Magnetization steps of spins 5/2 on a centred wheel with 7 spokes

All 8 sites have spin s = 5/2. H = Σ J Sᵢ·Sⱼ over 14 bonds:
J = 1 on 1–2, 1–7, 1–8, 2–3, 2–8, 3–4, 3–8, 4–5, 4–8, 5–6, 5–8, 6–7, 6–8, 7–8
Bound the lowest energy E(S) of each total spin. With M the total Sᶻ, which M are provably the ground state's in H − hM?

Bounds on E(S) are rounded outwards (lower ones down, upper ones up). Gaps, steps and percentages come from the printed numbers.

The polarized state has E(20) = 14×6.25 = 87.5. A magnon Σ uᵢS⁻ᵢ lowers this by ε if εuᵢ = Σⱼ J sⱼ(uᵢ − uⱼ). Here Σⱼ J sⱼ is 7.5 on {1…7} and 17.5 on {8}, which leads to ε(ε − 20)(ε³ − 25ε² + (775/4)ε − 3625/8)² = 0. The largest ε is 20. With each spin split into 2s spins 1/2, magnons are bosons whose hard cores and SᶻSᶻ repulsion (J > 0) only raise the energy, so E(20 − k) ≥ 87.5 − 20k, and ε is the saturation field. A mode with this ε has u = 1 on {1…7} and −7 on {8}.

For S = 15, split H − (1603/118)M into solvable pieces and their symmetry images, whose minima add up to a lower bound. S(A) sums the spins on the sites A, and a ⊗ b → c gives the sizes of two spins and of their sum. M′ is a piece's own M:
  (89/118) S₁·S₂ − (445/118)M′ is least at 5/2 ⊗ 5/2 → 4: (89/118)×(5/4) − (445/118)×4 = −6675/472; likewise S₁·S₇, S₂·S₃, S₃·S₄, S₄·S₅, S₅·S₆ and S₆·S₇
  (15/118) S₈·S(1,2,4,6) − (255/236)M′ is least at 5/2 ⊗ 10 → 15/2: (15/118)×(−55/2) − (255/236)×(15/2) = −5475/472 [7 images]
  (29/236) S(1,2,8)² − (203/236)M′ is least at spin 5/2: (29/236)×(35/4) − (203/236)×(5/2) = −1015/944; likewise S(1,7,8)², S(2,3,8)², S(3,4,8)², S(4,5,8)², S(5,6,8)² and S(6,7,8)²
Bonds in several pieces get their full J: 89/118 + 29/118 = 1 on 1–2; 2×29/118 + 4×15/118 = 1 on 1–8 (and bonds equivalent by symmetry). The pieces' fields total 2×445/118 + 4×255/236 + 2×203/236 = 1603/118 on 1…7; 7×255/236 + 7×203/236 = 1603/118 on 8. Subtract the squares' s(s+1) terms, 21315/944. The sum is −7×6675/472 − 7×5475/472 − 7×1015/944 − 21315/944 = −24815/118, so at M = S, E(S) ≥ −24815/118 + (1603/118)S.

A moment bound minimizes ⟨H⟩ requiring only ⟨O†O⟩ ≥ 0 for spin polynomials O of a given degree (at degree 3, scalars and vectors on connected sites), and that S² acts as S(S+1) in the moments used. From degree 2 it also uses two facts about a sector's lowest state: ⟨[H, Sᵢ·Sⱼ×Sₖ]⟩ = 0, and ⟨[O, [H, O]]⟩ ≥ 0 for O = Σ c Sᵢ·Sⱼ. At S = 15 the sizes are 4 (<0.1 s), 44 (<0.1 s) and 227 (0.3 s) moments. Certified bounds on E(S), with the pieces retuned for each S:
S | multiplets | magnons ≥ | pieces ≥ | degree 1 ≥ | degree 2 ≥ | degree 3 ≥ | trial ≤
19 | 7 | 67.50 | 65.43 | 32.49 | 67.49 | 67.49 | 67.50
18 | 28 | 47.50 | 44.73 | 13.49 | 48.49 | 48.49 | 48.51
17 | 84 | 27.50 | 25.58 | −2.10 | 30.49 | 30.49 | 30.51
16 | 210 | 7.50 | 8.29 | −9.99 | 13.49 | 13.49 | 13.51
15 | 462 | −12.50 | −6.53 | −17.32 | −2.51 | −2.51 | −2.49
14 | 916 | −32.50 | −15.84 | −24.12 | −9.84 | −9.63 | −9.50
13 | 1660 | −52.50 | −23.62 | −30.37 | −16.63 | −16.38 | −16.04
12 | 2779 | −72.50 | −31.25 | −36.08 | −22.87 | −22.52 | −22.08
11 | 4333 | −92.50 | −37.80 | −41.24 | −28.56 | −28.11 | −27.60
10 | 6328 | −112.50 | −43.40 | −45.86 | −33.70 | −33.16 | −32.59
9 | 8680 | −132.50 | −49.00 | −49.94 | −38.28 | −37.66 | −37.06
8 | 11,200 | −152.50 | −54.25 | −53.48 | −42.31 | −41.61 | −41.00
7 | 13,600 | −172.50 | −58.45 | −56.47 | −45.78 | −45.02 | −44.39
6 | 15,520 | −192.50 | −62.65 | −58.92 | −48.70 | −47.88 | −47.26
5 | 16,576 | −212.50 | −66.15 | −60.82 | −51.05 | −50.19 | −49.58
4 | 16,429 | −232.50 | −68.95 | −62.18 | −52.84 | −51.95 | −51.37
3 | 14,875 | −252.50 | −70.88 | −62.99 | −54.06 | −53.16 | −52.62
2 | 11,900 | −272.50 | −70.88 | −63.24 | −54.68 | −53.82 | −53.33
1 | 7700 | −292.50 | −70.88 | −62.93 | −54.69 | −53.93 | −53.52
0 | 2666 | −312.50 | −70.88 | −61.56 | −54.07 | −53.46 | −53.15

Relative to the spectrum's width, about 87.5 + 53.52 = 141.02, the worst gaps to the trial energies are 184% for magnons (at S = 0), 13% for pieces (at S = 3), 25% for degree 1 (at S = 18), 1.0% for degree 2 (at S = 4) and 0.45% for degree 3 (at S = 7).

M = S is lowest wherever its trial energy − hS is below the lower bound − hS′ of every other spin S′. That proves these steps below saturation:
  M = 14 between h = −9.5 + 16.38 = 6.88 and −2.51 + 9.5 = 6.99
  M = 15 between h = −2.49 + 9.63 = 7.14 and 13.49 + 2.49 = 15.98
  M = 16 between h = 13.51 + 2.51 = 16.02 and 30.49 − 13.51 = 16.98
  M = 17 between h = 30.51 − 13.49 = 17.02 and 48.49 − 30.51 = 17.98
  M = 18 between h = 48.51 − 30.49 = 18.02 and 67.5 − 48.51 = 18.99
  M = 19 between h = 67.5 − 48.49 = 19.01 and 87.5 − 67.5 = 20
The widest of these, at 3/4 of the full M, spans 44% of the saturation field. With the upper and lower bounds swapped, the same test shows that S = 0 is never lowest at any h ≥ 0. The table leaves M = 1, 2, 3, 4, 5, 6, 7, 8, 9, 10, 11, 12 and 13 undecided.